Randomly cut springs in a harmonic square-kagome lattice: the zero-point energy

Atoms of mass 1 on the infinite square-kagome lattice (a square array of squares of A sites, whose facing sides form triangles with a shared tip B) have one displacement x each. An A site (2/3 of all) has 2 square bonds and 2 tip bonds, and a B site has 4 tip bonds. A bond costs ½K(x_i − x_j)², with K = 1 (square) and 1 (tip). Independently, with probability 1/2, each square bond is removed.
Bound the quantum ground-state energy per atom, e, with ħ = 1.

Bounds and ranges, including those in percent, are rounded outwards (lower ends down, upper ends up). Gaps and other percentages come from the printed bounds.

Let ξ = 1 or 0 be the factor on a square bond's stiffness, so that ξ_k = ⟨ξᵏ⟩ = 1/2 for every k ≥ 1. With D the force-constant matrix in mass-weighted coordinates, e = ½ tr √D per atom. This is 0.952146 to 0.952172 if every ξ = 1, and 0.757348 to 0.757381 if every ξ = 0. It is jointly concave in the ξ's and, as a trace norm, jointly convex in their square roots. By Jensen's inequality, the uniform crystal with ξ = 1/2 gives e ≤ 0.8665, and that with ξ = 1/4 = ⟨√ξ⟩² gives e ≥ 0.8160. Raising one ξ lowers D^(−1/2), and with it the slope of e in any other, so e is also concave in the probability. Two pure domains thus give e ≥ 1/2 × 0.952146 + 1/2 × 0.757348 ≥ 0.8547.

At most μ₀ = 1 mode per atom can have ω > 0. The moments μ_k = tr Dᵏ per atom are sums over closed walks on the springs. Staying on one has the weight K(1/m_i + 1/m_j), and stepping to another at the same atom ±K/m. Using one square bond j times brings a factor ξ_j:
μ₁ = 8/3 + (4/3)ξ₁ = 10/3
μ₂ = 32/3 + (16/3)ξ₁ + (8/3)ξ₂ + (4/3)ξ₁² = 15
μ₃ = 152/3 + 20ξ₁ + 16ξ₂ + 8ξ₁² + (16/3)ξ₃ + 8ξ₁ξ₂ = 226/3
μ₄ = 776/3 + (256/3)ξ₁ + (224/3)ξ₂ + 32ξ₁² + (128/3)ξ₃ + 64ξ₁ξ₂ + (32/3)ξ₄ + (64/3)ξ₁ξ₃ + 12ξ₂² + (8/3)ξ₁²ξ₂ + (4/3)ξ₁⁴ = 4777/12

Now 2e sums ω over the modes, and μ_k sums ω²ᵏ. By Hölder's inequality, e ≤ ½√(μ₀μ₁) ≤ 0.9129 and e ≥ ½√(μ₁³/μ₂) ≥ 0.7856. Polynomials that are nonnegative for ω ≥ 0 and have no odd power beyond ω, summed over the modes, do better:
(ω − 1)²(ω − 2.5)²(ω² + 7ω + 14.75) = ω⁶ − 17ω⁴ + 138.1875ω² − 214.375ω + 92.1875 ≥ 0, so 428.75e ≤ 92.1875μ₀ + 138.1875μ₁ − 17μ₂ + μ₃, or e ≤ 0.8704.
ω(ω − 1.5)²(ω − 2.5)²(316ω³ + 2528ω² + 7201ω + 7680) = 316ω⁸ − 5597ω⁶ + 36387.25ω⁴ − 129135.9375ω² + 108000ω ≥ 0, so 216000e ≥ 129135.9375μ₁ − 36387.25μ₂ + 5597μ₃ − 316μ₄, or e ≥ 0.8356.

Such polynomials with n double roots need the moments up to μ_2n, and the best roots are Gauss nodes. The moments are exact, from an expansion in the fluctuations of ξ with the listed number of terms.
n | μ_2n/μ_(2n−1) | terms | e ≥ | e ≤ | gap/upper bound | seconds from n − 1 to n
2 | 5.28 | 56 | 0.8395 | 0.8662 | 3.1% | 0.002
3 | 5.53 | 162 | 0.8506 | 0.8609 | 1.2% | 0.003
4 | 5.65 | 442 | 0.8545 | 0.8593 | 0.56% | 0.004
5 | 5.72 | 1064 | 0.85610 | 0.85874 | 0.31% | 0.006
6 | 5.77 | 2715 | 0.85682 | 0.85846 | 0.19% | 0.01
8 | 5.83 | 15762 | 0.85749 | 0.85824 | 0.087% | 0.09
10 | 5.87 | 86574 | 0.85775 | 0.85816 | 0.048% | 0.6
12 | 5.89 | 481537 | 0.857879 | 0.858115 | 0.028% | 3
14 | 5.91 | 2582673 | 0.857944 | 0.858096 | 0.018% | 26
In all, 0.857944 ≤ e ≤ 0.858096.

The random mixture lies 0.37% to 0.40% above two pure domains. At other probabilities, with n = 13:
probability | μ₁ | μ₂ | e ≥ | e ≤ | excess over domains
0.1 | 58/15 | 1421/75 | 0.933832 | 0.933989 | 0.12% to 0.15%
0.25 | 11/3 | 209/12 | 0.905911 | 0.906079 | 0.26% to 0.30%
0.75 | 3 | 12.75 | 0.808285 | 0.808491 | 0.27% to 0.31%
0.9 | 2.8 | 11.48 | 0.777801 | 0.778013 | 0.12% to 0.16%